Weighted clusters for a compass-type model on the J₁–J₂ square lattice, K = (1, 0.8)

Spins 1/2 with Pauli matrices σ = (X, Y, Z) sit on the infinite J₁–J₂ square lattice. Its 2D cell has two sites (A1, A2), and A2(1,0) is A2 shifted by (1,0) cells. Each cell's eight bonds form two symmetry classes:
class 1, K₁ = 1: x-bonds A1–A2(1,0), A1–A2(0,1); y-bonds A1–A2, A1–A2(1,1) (first neighbours, making a connected net)
class 2, K₂ = 0.8: x-bonds A1–A1(1,0), A2–A2(0,1); y-bonds A1–A1(0,1), A2–A2(1,0) (second neighbours, making separate nets)
H = Σ K σᵞᵢσᵞⱼ counts each bond once. Here γ is the bond's own axis. Bound the ground-state energy per site, e.

Bounds are rounded outwards (lower ones down, upper ones up). Unless stated otherwise, gaps and percentages come from the printed numbers.

Let k₁, k₂ be the means of ⟨σᵞσᵞ⟩ over each class. Then e = 2k₁ + 1.6 k₂. A symmetry that permutes the bonds' axes permutes X, Y and Z with them, by a rotation that includes time reversal if the permutation is odd. A site's half of its bonds splits by axis into anticommuting sums, with norms (1.8, 1.8) at A1. Their squares add, so e ≥ −√(1.8² + 1.8²) ≥ −2.5456.

Any state bounds e from above. These repeat a unit along the given cell vectors, perhaps with commuting or disjoint gates on top, so that interval arithmetic can evaluate them on the infinite lattice.
optimized unit | repeated by | e ≤
four unentangled spins | (1,1) (1,−1) | −1.8 + 10⁻⁶
four spins with 16 commuting gates exp(−iθSᶻSᶻ), one a bond, in local axes | (1,1) (1,−1) | −1.9161
one 16-site cluster | (2,−2) (1,3) | −1.8850
one 16-site cluster joined by three 4-site gates | (2,−2) (1,3) | −1.9207

For Anderson's cluster bound, spread one cell's total couplings, 4 for k₁ and 3.2 for k₂, over the matching terms in a cluster, to make an operator W. Averaged over its symmetry copies, ⟨W⟩ = 2e in the ground state, so e ≥ λ/2 for its lowest eigenvalue λ. The weights can be tuned, and other terms added with weights that cancel over equivalent places, since neither changes that average. These are six of 50 clusters tried with tuned weights, each the best trade-off of bound and simplicity in its size range, except IV, picked as a weaker contrast:
I, A1 with four of its eight neighbours: A1, A2, A2(1,0), A2(0,1), A2(1,1)
II, a triangle with four of its twelve neighbours: A1, A2, A2(1,0), A1(0,−1), A2(0,1), A2(1,1), A1(0,1)
III, A1 with its eight neighbours: A1, A2, A2(1,0), A2(0,1), A2(1,1), A1(1,0), A1(−1,0), A1(0,1), A1(0,−1)
IV, A1 with four of its eight neighbours and four further sites: A1, A2, A2(1,0), A2(0,1), A2(1,1), A2(0,−1), A2(2,0), A2(−1,1), A2(1,2)
V, A1 with its eight neighbours and two further sites: A1, A2, A2(0,1), A1(−1,0), A2(1,0), A2(1,1), A1(0,−1), A1(0,1), A1(1,0), A1(−1,−1), A1(−1,1)
VI, A1 with its eight neighbours and four further sites: A1, A2, A2(1,0), A2(0,1), A2(1,1), A1(1,0), A1(−1,0), A1(0,1), A1(0,−1), A1(1,1), A1(1,−1), A1(−1,1), A1(−1,−1)

The table has certified lower bounds on e, with the number of free weights in brackets. The gap is from a row's best bound to the best trial state's energy, relative to that energy's magnitude, 1.9207.
cluster | sites | bonds by class | equal weights | tuned weights | added pair terms | added four-site terms | gap | seconds
I | 5 | 4+4 | −2.2061 | none free | none free | none free | 15% | <0.1
II | 7 | 8+6 | −2.2515 | −2.1227 (5) | −2.0866 (21) | −2.0792 (78) | 8.3% | 0.6
III | 9 | 12+8 | −2.0918 | −2.0621 (3) | −2.0243 (15) | not run | 5.4% | 0.5
IV | 9 | 4+8 | −2.1764 | −2.1646 (1) | −2.1151 (6) | not run | 10% | 0.2
V | 11 | 14+12 | −2.0627 | −2.0331 (24) | −2.0015 (141) | not run | 4.2% | 34
VI | 13 | 16+16 | −2.0423 | −2.0136 (6) | −1.9887 (36) | not run | 3.5% | 37
On VI, tuned weights close 24% of the gap from −2.0423 and added pair terms 20%. The 7 sites of II beat the 9 of IV by 0.0359.

Number the sites of VI from 1 to 13. Each row's terms share its weight evenly.
for | terms | equal weight | mean in a ground state of that W | tuned weight
k₁ | 1–2, 1–3, 1–4, 1–5 | 1 | −0.554 | 1.7
k₁ | 2–7, 3–9, 4–8, 5–6 | 1 | −0.525 | 0.8
k₁ | 2–9, 3–6, 4–7, 5–8 | 1 | −0.584 | 1
k₁ | 2–13, 3–11, 4–12, 5–10 | 1 | −0.626 | 0.5
k₂ | 1–6, 1–7, 1–8, 1–9 | 0.8 | −0.504 | 1.3
k₂ | 2–3, 2–4, 3–5, 4–5 | 0.8 | −0.531 | 1.1
k₂ | 6–10, 7–13, 8–12, 9–11 | 0.8 | −0.659 | 0.3
k₂ | 6–11, 7–12, 8–10, 9–13 | 0.8 | −0.551 | 0.5
Equal weights let k₂ be −0.659 on 6–10 but −0.504 on the equivalent 1–6. Tuning gives these two terms the weights 0.075 and 0.33, and both means become −0.555 in a mixture of the tuned W's lowest states. With these rounded weights, interval Cholesky factorization proves W ≥ −4.0276, so e ≥ −2.0138. The table's −2.0136 comes from a separate certificate, with the weights tuned to seven decimals.

That optimum still tells apart operators that the lattice makes equivalent. Added terms equalize the sets (a), (b) and (c) in turn, each the best of up to four tried, using eight of the 30 further free weights.
set | added terms | mean just before its turn | weight
(a) | X₁X₂, X₁X₅, Y₁Y₃, Y₁Y₄ | 0.526 | −0.45
(a) | X₄X₈, X₃X₉, Y₅Y₆, Y₂Y₇ | 0.513 | 0.03
(a) | X₃X₆, X₄X₇, Y₅Y₈, Y₂Y₉ | 0.595 | 0.46
(a) | X₅X₁₀, X₂X₁₃, Y₃Y₁₁, Y₄Y₁₂ | 0.502 | −0.04
(b) | X₁X₁₀, X₁X₁₃, Y₁Y₁₁, Y₁Y₁₂ | 0.461 | −0.31
(b) | X₂X₅, Y₃Y₄ | 0.490 | 0.05
(b) | X₇X₈, X₆X₉, Y₇Y₉, Y₆Y₈ | 0.504 | 0.26
(c) | X₁X₈, X₁X₉, Y₁Y₆, Y₁Y₇ | −0.504 | 0.34
(c) | X₂X₃, X₄X₅, Y₂Y₄, Y₃Y₅ | −0.529 | −0.17
(c) | X₆X₁₀, X₇X₁₃, Y₉Y₁₁, Y₈Y₁₂ | −0.538 | −0.1
(c) | X₇X₁₂, X₆X₁₁, Y₈Y₁₀, Y₉Y₁₃ | −0.543 | −0.07
The eight earlier weights are now 2.21, 0.57, 0.81, 0.41, 1.91, 0.83, 0.21, 0.25. With this rounding, W ≥ −3.9980, so e ≥ −1.9990, a gain of 0.0148. With unrounded weights, the three steps bring 65%, 17% and 18% of the gain. The table's −1.9887 comes from a separate certificate, with all 36 free weights tuned to seven decimals.

The best lower bound is the table's entry for VI with added pair terms, whose certificate isn't printed. So −1.9887 ≤ e ≤ −1.9207, which is 0.1207 to 0.1887 below the unentangled state's −1.8. Diagonalizing 16 sites with periods (2,2) (2,−2) gives an uncertified −1.9666.
uncertified mean | optimum of cluster VI | best trial state | difference × coefficient in e
k₁ | −0.5557 | −0.5403 | 0.0308
k₂ | −0.5483 | −0.5251 | 0.0371
The last column adds up to 0.0679, which differs from cluster VI's gap of 0.0680 owing to rounding.

Retuning cluster V, without added terms, at other values of K₂ gives these bounds, beside its uncertified means:
K₂ | e ≥ | k₁ | k₂
0.2 | −1.3820 | −0.59 | −0.51
0.4 | −1.5916 | −0.58 | −0.54
0.6 | −1.8098 | −0.57 | −0.55
1 | −2.2601 | −0.56 | −0.57
1.2 | −2.4898 | −0.55 | −0.58
1.6 | −2.9553 | −0.54 | −0.59
Used as a trial state at another K₂, the original ground state has energy e + (2k₂)(K₂ − 0.8), which can't be below that row's bound. Since e ≤ −1.9207, K₂ = 1.6 gives k₂ ≥ (−2.9553 + 1.9207)/1.6 ≥ −0.647 and K₂ = 0.2 gives k₂ ≤ (−1.3820 + 1.9207)/(−1.2) ≤ −0.448.